Deep tunnelling of CD₃ in 1-methylnaphthalene

The CD₃ group of 1-methylnaphthalene (SMILES Cc1cccc2ccccc12) turns about its C–C bond. In cm⁻¹, on 2π-periodic functions,

H = −2.69 d²/dφ² + V, V = 756(1 − cos 3φ)/2 − 17(1 − cos 6φ)/2.

V was fitted to MP2/def2-TZVP energies along a relaxed scan, and F = 2.69 comes from the reduced moment of inertia; the rounded numbers define H.

The ground state, of energy E₀, has period 2π/3. The lowest level whose state gains a phase exp(2πi/3) over that angle lies higher by δ. Bound δ without subtracting two energies. All claims are about this model, not about experiment.

Bounds on E₀, δ and the integrals M and R are rounded outwards (lower ones down, upper ones up), but the tabulated q± and ψ± to the nearest. Ratios, percentages and bounds on δ come from the printed numbers.

Put θ = 3φ, let ψ be the ground state, and write M = ∫ψ² dθ and R = ∫ψ⁻² dθ over one period. Write the other state as fψ, with f(θ + 2π) = exp(2πi/3)f(θ). Then δ = min 24.21∫ψ²|f′|²/∫ψ²|f|². Over any period f changes by √3|f|, so by Cauchy–Schwarz 3|f|² ≤ R∫ψ²|f′|², and δ ≥ 72.63/(MR). Since 4·17 < 756, V rises all the way from θ = 0 to π, and ψ falls. Now try f = 1 + (exp(2πi/3) − 1)t, with t(θ) = R⁻¹∫₀^θ ψ⁻². It has |f|² = 1 − 3t(1 − t), and ψ²t ≤ θ/R up to π, so ∫ψ²|f|² ≥ M − 3π²/R and δ ≤ 72.63/(MR − 3π²).

A rough E₀ is enough. With c = cos θ, exp(2.55c) has local energy 203.5745 − 316.2645c + 174.4255c² ≥ 60.2, which is Barta's lower bound. The state cos^10(θ/2) has ⟨c⟩ = 10/11 and energy 24.21·10²/76 + 756/22 − 17·21/(11·12) ≈ 31.86 + 34.36 − 2.70. So 60.2 ≤ E₀ ≤ 63.6.

Start at the barrier top with ψ = 1, ψ′ = 0, and follow ψ″ = qψ, q = (V − E₀)/24.21, into the well. By Sturm's comparison a larger q makes ψ larger. On 6 steps of 30°, use q₊ = (max V − 60.2)/24.21 or q₋ = (min V − 63.6)/24.21, with values of ψ± at each step's end:

θ | V | q₋ | q₊ | ψ₋ | ψ₊
180° to 150° | 756.0 to 701.1 | 26.33 | 28.74 | 7.38 | 8.31
150° to 120° | 701.1 to 554.3 | 20.27 | 26.47 | 82.9 | 125
120° to 90° | 554.3 to 361.0 | 12.28 | 20.41 | 592 | 1420
90° to 60° | 361.0 to 176.3 | 4.653 | 12.42 | 2350 | 10300
60° to 30° | 176.3 to 46.4 | −0.7108 | 4.793 | 4830 | 41300
30° to 0° | 46.4 to 0.0 | −2.627 | −0.5703 | held | 86400

The first entries are cosh(5.132π/6) and cosh(5.361π/6). ψ₋ is held constant from the step on which it would turn down, since the true ψ keeps rising. Integrating exactly, M ≤ 2∫ψ₊² ≤ 5.24×10⁹ and R ≤ 2∫ψ₋⁻² ≤ 0.390, which already proves δ ≥ 3.55×10⁻⁸ cm⁻¹. The table refines the steps, and its starred rows use 63.399 ≤ E₀ ≤ 63.402, from 11 plane waves and a Schur complement.

steps | M | R | δ | upper/lower | time
6 | [4.11×10⁷, 5.24×10⁹] | [0.373, 0.390] | [3.55×10⁻⁸, 4.74×10⁻⁶] | 130 | 1 ms
20 | [2.58×10⁸, 1.18×10⁹] | [0.3735, 0.3765] | [1.63×10⁻⁷, 7.54×10⁻⁷] | 4.6 | 2 ms
100 | [4.58×10⁸, 6.80×10⁸] | [0.3738, 0.3752] | [2.84×10⁻⁷, 4.25×10⁻⁷] | 1.50 | 7 ms
500 | [5.12×10⁸, 6.08×10⁸] | [0.37401, 0.37501] | [3.18×10⁻⁷, 3.80×10⁻⁷] | 1.19 | 40 ms
2500 | [5.24×10⁸, 5.95×10⁸] | [0.37403, 0.37498] | [3.25×10⁻⁷, 3.71×10⁻⁷] | 1.14 | 200 ms
2500* | [5.278×10⁸, 5.339×10⁸] | [0.374908, 0.374923] | [3.628×10⁻⁷, 3.671×10⁻⁷] | 1.012 | 200 ms
20000* | [5.3039×10⁸, 5.3120×10⁸] | [0.3749140, 0.3749166] | [3.6468×10⁻⁷, 3.6525×10⁻⁷] | 1.0016 | 1.3 s

At 2500 steps the rough E₀ accounts for 91% of ln(upper/lower). In the end E₀ is known to 0.003 cm⁻¹ and δ to 5.7×10⁻¹⁰, or 0.16% of itself; subtraction would need both levels to 12 digits (uncertified, it gives 3.6497×10⁻⁷). Half a tunnelling period of the CD₃ group in 1-methylnaphthalene is about 4.6×10⁻⁵ s. Mathieu's deep-well formula 145.26·√(2/π)·s^(3/4)·exp(−4√s), with s = 756/24.21 ≈ 31.2268 and the term −17(1 − cos 6φ)/2 ignored, gives 3.00×10⁻⁷, or 0.823 times the lower bound.

Gaps and ratios use the printed bounds unless stated. Intermediate decimals and uncertified values are each rounded from full precision. The final bounds are the row with 20000 steps, and the worked staircase is the first row.